Testing six moments of three qubits

X, Y, Z are Pauli matrices. Does any state have these means?
  (a) ⟨Z₁⟩ = −0.4, ⟨Z₃⟩ = −0.6, ⟨Y₁Y₃⟩ = −0.8, ⟨Y₂Y₃⟩ = −0.7, ⟨Z₁Z₃⟩ = 0.2, ⟨Y₁Y₂Z₃⟩ = −0.4
  (b) ⟨Z₁⟩ = −0.3, ⟨Z₃⟩ = −0.1, ⟨Y₁Y₃⟩ = 0, ⟨Y₂Y₃⟩ = −0.2, ⟨Z₁Z₃⟩ = −0.9, ⟨Y₁Y₂Z₃⟩ = −0.8
  (c) ⟨Z₁⟩ = 0.6, ⟨Z₃⟩ = −0.8, ⟨Y₁Y₃⟩ = 0.4, ⟨Y₂Y₃⟩ = −0.2, ⟨Z₁Z₃⟩ = −0.8, ⟨Y₁Y₂Z₃⟩ = 0.4
  (d) ⟨Z₁⟩ = −0.1, ⟨Z₃⟩ = −0.4, ⟨Y₁Y₃⟩ = −0.5, ⟨Y₂Y₃⟩ = 0.8, ⟨Z₁Z₃⟩ = 0.3, ⟨Y₁Y₂Z₃⟩ = −0.2

(a) For A = x₁ + x₂·iY₁X₃ + x₃·Z₃ + x₄·Z₁Z₃ + x₅·Y₂Y₃ with real x, every state has ⟨A†A⟩ = xᵀMx ≥ 0. Here Mᵢⱼ is the real part of ⟨Oᵢ†Oⱼ⟩, for the operators O in A:
  M₁₁ = 1; M₁₂ = 0; M₁₃ = ⟨Z₃⟩; M₁₄ = ⟨Z₁Z₃⟩; M₁₅ = ⟨Y₂Y₃⟩
  M₂₂ = 1; M₂₃ = −⟨Y₁Y₃⟩; M₂₄ = 0; M₂₅ = ⟨Y₁Y₂Z₃⟩
  M₃₃ = 1; M₃₄ = ⟨Z₁⟩; M₃₅ = 0
  M₄₄ = 1; M₄₅ = 0
  M₅₅ = 1
With the given numbers, M = [[1, 0, −0.6, 0.2, −0.7], [0, 1, 0.8, 0, −0.4], [−0.6, 0.8, 1, −0.4, 0], [0.2, 0, −0.4, 1, 0], [−0.7, −0.4, 0, 0, 1]]. No principal 2 × 2 minor is negative. Completing squares,
  10xᵀMx = (2/5)(5x₂ + 4x₃ − 2x₅)² + (2/5)(x₁ − 2x₃ + 5x₄)² + (2/25)(−13x₁ + 5x₃ + 8x₅)² + (1/2050)(33x₁ + 82x₅)² − (365/82)x₁².

The squared forms are independent, so a negative coefficient makes xᵀMx negative for some x, and no state has these means. For example, A = 2 − 2iY₁X₃ + 3Z₃ + Z₁Z₃ demands 18 + 12⟨Z₃⟩ + 4⟨Z₁Z₃⟩ + 12⟨Y₁Y₃⟩ + 6⟨Z₁⟩ ≥ 0, but 18 + 12·(−0.6) + 4·0.2 + 12·(−0.8) + 6·(−0.4) = −0.4.

(b) With the given numbers, M = [[1, 0, −0.1, −0.9, −0.2], [0, 1, 0, 0, −0.8], [−0.1, 0, 1, −0.3, 0], [−0.9, 0, −0.3, 1, 0], [−0.2, −0.8, 0, 0, 1]]. Completing squares,
  10xᵀMx = (2/5)(5x₂ − 4x₅)² + (2/45)(−5x₁ + 9x₅)² + (1/10)(−x₁ + 10x₃ − 3x₄)² + (1/910)(−93x₁ + 91x₄)² − (586/819)x₁².

No state has these means: A = 2 + iY₁X₃ + Z₃ + 2Z₁Z₃ + Y₂Y₃ demands 11 + 4⟨Z₃⟩ + 8⟨Z₁Z₃⟩ + 4⟨Y₂Y₃⟩ − 2⟨Y₁Y₃⟩ + 2⟨Y₁Y₂Z₃⟩ + 4⟨Z₁⟩ ≥ 0, but 11 + 4·(−0.1) + 8·(−0.9) + 4·(−0.2) + 2·(−0.8) + 4·(−0.3) = −0.2.

(c) With the given numbers, M = [[1, 0, −0.8, −0.8, −0.2], [0, 1, −0.4, 0, 0.4], [−0.8, −0.4, 1, 0.6, 0], [−0.8, 0, 0.6, 1, 0], [−0.2, 0.4, 0, 0, 1]]. Completing squares,
  5xᵀMx = (1/5)(5x₂ − 2x₃ + 2x₅)² + (1/5)(−4x₁ + 3x₃ + 5x₄)² + (4/15)(−2x₁ + 3x₃ + x₅)² + (1/165)(11x₁ − 7x₅)² + (40/11)x₅².

No square has a negative coefficient, which proves nothing by itself. But the means are those of 2|↑↑↓⟩ + 2|↑↓↓⟩ + |↓↑↑⟩ + |↓↓↓⟩ (with Z = 1 on ↑), of squared norm 10.

(d) With the given numbers, M = [[1, 0, −0.4, 0.3, 0.8], [0, 1, 0.5, 0, −0.2], [−0.4, 0.5, 1, −0.1, 0], [0.3, 0, −0.1, 1, 0], [0.8, −0.2, 0, 0, 1]]. Completing squares,
  10xᵀMx = (2/5)(4x₁ − x₂ + 5x₅)² + (1/10)(3x₁ − x₃ + 10x₄)² + (1/270)(27x₁ + 16x₂ − 37x₃)² + (1/88020)(971x₂ + 652x₃)² − (1343/652)x₂².

No state has these means: A = 4 − 2iY₁X₃ + 2Z₃ − Z₁Z₃ − 4Y₂Y₃ demands 41 + 16⟨Z₃⟩ − 8⟨Z₁Z₃⟩ − 32⟨Y₂Y₃⟩ + 8⟨Y₁Y₃⟩ + 16⟨Y₁Y₂Z₃⟩ − 4⟨Z₁⟩ ≥ 0, but 41 + 16·(−0.4) − 8·0.3 − 32·0.8 + 8·(−0.5) + 16·(−0.2) − 4·(−0.1) = −0.2.